SU(2) electrons at fillings 1/5, 3/5 and 3/2 of a Landau level that is 90% n = 1 and 10% n = 0, with Yukawa repulsion

Electrons with two degenerate flavours on the infinite plane are confined to a Landau level that is 90% n = 1 and 10% n = 0, with ν particles per flux quantum. Lengths are in magnetic lengths ℓ, and energies in e²/ℓ. The pair potential is v(r) = exp(−0.6r)/r, with transform v̂(k) = 2π/√(k² + 0.36). The level's form factor is F = 1 − (9/20)x, with x = k². We bound ε, the least interaction energy per particle less the uniform mean field, over all flavour states, in this projected model.

Bounds are rounded outwards: lower ones and their terms down, and upper ones (the trial states' energies) up. Gaps and percentages come from the printed numbers.

The guiding centres Rⱼ have a structure factor s = ⟨|Σⱼ exp(ik·Rⱼ)|²⟩/N ≥ 0, averaged over angles and without the mean density's peak. Write x = k² and [f] = ∫s f exp(−x/2) dx. A particle has on average aₘ = 2ν − 2(−1)ᵐ + [Lₘ] ≥ 0 partners of relative angular momentum m, with Laguerre's Lₘ(x). Swapping a pair's flavours gives −(−1)ᵐ, so the SU(2) generators' structure factor, also nonnegative, has moments [Lₘ]′ = 3 − (3/2)aₘ for even m and −3 + (1/2)aₘ for odd m. Pairs of holes can't be negative in number either, so aₘ ≥ 12 − 12/ν for odd m and 4 − 4/ν for even m. With U = (1 − (9/20)x)² v̂/(4π), ε = ε₀ + [U]/2, where ε₀ = −½∫U exp(−x/2) dx = −0.26566, rounded down. Since s ≥ 0, any W ≤ U has [W] ≤ [U], and any Y ≥ 0 has [Y] ≥ 0. A certificate is a W whose moment the constraints bound from below. Interval arithmetic proves each inequality for all x > 0.

ν = 1/5.
W = 0.1605L₀ + 0.058L₁ + 0.096L₂ + 0.018L₃ = 0.3325 − 0.304x + 0.15x²/2 − 0.018x³/6 ≤ U
Y = 0.001L₀ ≥ 0

x | 0.5 | 1 | 1.8 | 4 | 7.6 | 10 | 15
U | 0.3238 | 0.1297 | 0.0123 | 0.1533 | 1.038 | 1.903 | 4.218
W | 0.1989 | 0.1005 | 0.0108 | 0.1245 | 1.037 | 1.793 | 2.523
Y | 0.0010 | 0.0010 | 0.0010 | 0.0010 | 0.0010 | 0.0010 | 0.0010

So [W] − [Y]′ = 0.358 − 0.665ν + 0.162a₀ + 0.058a₁ + 0.096a₂ + 0.018a₃, and ε ≥ −0.26566 + 0.11250 = −0.15316.

ν = 3/5.
W = 0.0601L₀ + 0.0659L₂ + 0.0051L₃ = 0.1311 − 0.1471x + 0.0812x²/2 − 0.0051x³/6 ≤ U

x | 0.5 | 1 | 2 | 2.7 | 4 | 7 | 13.3
U | 0.3238 | 0.1297 | 0.0033 | 0.0132 | 0.1533 | 0.8519 | 3.362
W | 0.0676 | 0.0238 | −0.0075 | 0.0132 | 0.1379 | 0.7993 | 3.357

So [W] = 0.2418 − 0.2622ν + 0.0601a₀ + 0.0659a₂ + 0.0051a₃, and ε ≥ −0.26566 + 0.04224 = −0.22342.

ν = 3/2.
W = 0.06065L₀ + 0.0674L₂ + 0.0057L₃ = 0.13375 − 0.1519x + 0.0845x²/2 − 0.0057x³/6 ≤ U
Y = 0.0001L₀ ≥ 0

x | 0.5 | 1 | 2 | 2.8 | 4 | 7 | 12
U | 0.3238 | 0.1297 | 0.0033 | 0.0190 | 0.1533 | 0.8519 | 2.753
W | 0.0682 | 0.0232 | −0.0087 | 0.0188 | 0.1414 | 0.8149 | 2.753
Y | 0.0001 | 0.0001 | 0.0001 | 0.0001 | 0.0001 | 0.0001 | 0.0001

So [W] − [Y]′ ≥ 0.03688 + 0.0608(a₀ − 4/3) + 0.0674(a₂ − 4/3) + 0.0057(a₃ − 4), and ε ≥ −0.26566 + 0.01844 = −0.24722.

Upper bounds come from Hartree–Fock states with full flavours and one partly filled. Uniform occupation f of a flavour gives its particles fε₀. One crystal that converged poorly is left out.

State | ν = 1/5 | ν = 3/5 | ν = 3/2
uniform occupation | −0.0531 | −0.1593 | −0.2213
stripes | −0.1098 (period 5) | −0.1950 (period 4.6) | −0.2364 (period 4.6)
triangular Wigner crystal | −0.1288 | −0.1980 (of holes) | −0.2360
triangular crystal of 2-particle bubbles | – | −0.1956 (of holes) | −0.2370
triangular crystal of 3-particle bubbles | – | −0.1832 (of holes) | −0.2344

Optimized lower bounds follow, first from the pair constraints up to a given m, and last with one group of them left out.

Constraints | ν = 1/5 | ν = 3/5 | ν = 3/2 | Time
s ≥ 0 alone | −0.2657 | −0.2657 | −0.2657 | –
m ≤ 1 | −0.2657 | −0.2657 | −0.2657 | 0.03 s
m ≤ 3 | −0.1507 | −0.2234 | −0.2472 | 0.04 s
m ≤ 5 | −0.1408 | −0.2234 | −0.2472 | 0.06 s
m ≤ 7 | −0.1395 | −0.2233 | −0.2471 | 0.09 s
m ≤ 11 | −0.1395 | −0.2232 | −0.2471 | 0.1 s
m ≤ 15 | −0.1394 | −0.2229 | −0.2471 | 0.2 s
m ≤ 19 | −0.1393 | −0.2229 | −0.2471 | 0.3 s
m ≤ 19 without aₘ ≥ 0 | −0.2657 | −0.2657 | −0.2471 | –
m ≤ 19 without the flavour channel | −0.1393 | −0.2233 | −0.2471 | –
m ≤ 19 without hole pairs | – | – | −0.2657 | –

With gaps relative to the best trial energy:
At ν = 1/5, −0.1393 ≤ ε ≤ −0.1288 (8.2%); at maximal polarization, the pair constraints of the one partly filled flavour give ε ≥ −0.1392.
At ν = 3/5, −0.2229 ≤ ε ≤ −0.1980 (13%); at maximal polarization, the pair constraints of the one partly filled flavour give ε ≥ −0.2171.
At ν = 3/2, −0.2471 ≤ ε ≤ −0.2370 (4.3%); at maximal polarization, the pair constraints of the one partly filled flavour give ε ≥ −0.2455.

The first amplitudes at the relaxations' optima are uncertified, and 0 means under 0.0005.

m | 0 | 1 | 2 | 3 | 4 | 5 | 6 | 7
pseudopotential Vₘ | 0.292 | 0.149 | 0.168 | 0.0708 | 0.0415 | 0.0271 | 0.0188 | 0.0136
ν = 1/5: aₘ with pair constraints | 0 | 0 | 0 | 0 | 0 | 0 | 0 | 0
in the best trial state | 0 | 0.01 | 0 | 0.17 | 0 | 0.71 | 0 | 1.38
ν = 3/5: aₘ with pair constraints | 0 | 1.71 | 0 | 0 | 4.05 | 2.04 | 0 | 1.89
in the best trial state | 0 | 1.72 | 0 | 2.67 | 0 | 2.74 | 0 | 2.19
ν = 3/2: aₘ with pair constraints | 1.33 | 4.31 | 1.33 | 4.00 | 2.58 | 4.95 | 1.33 | 4.00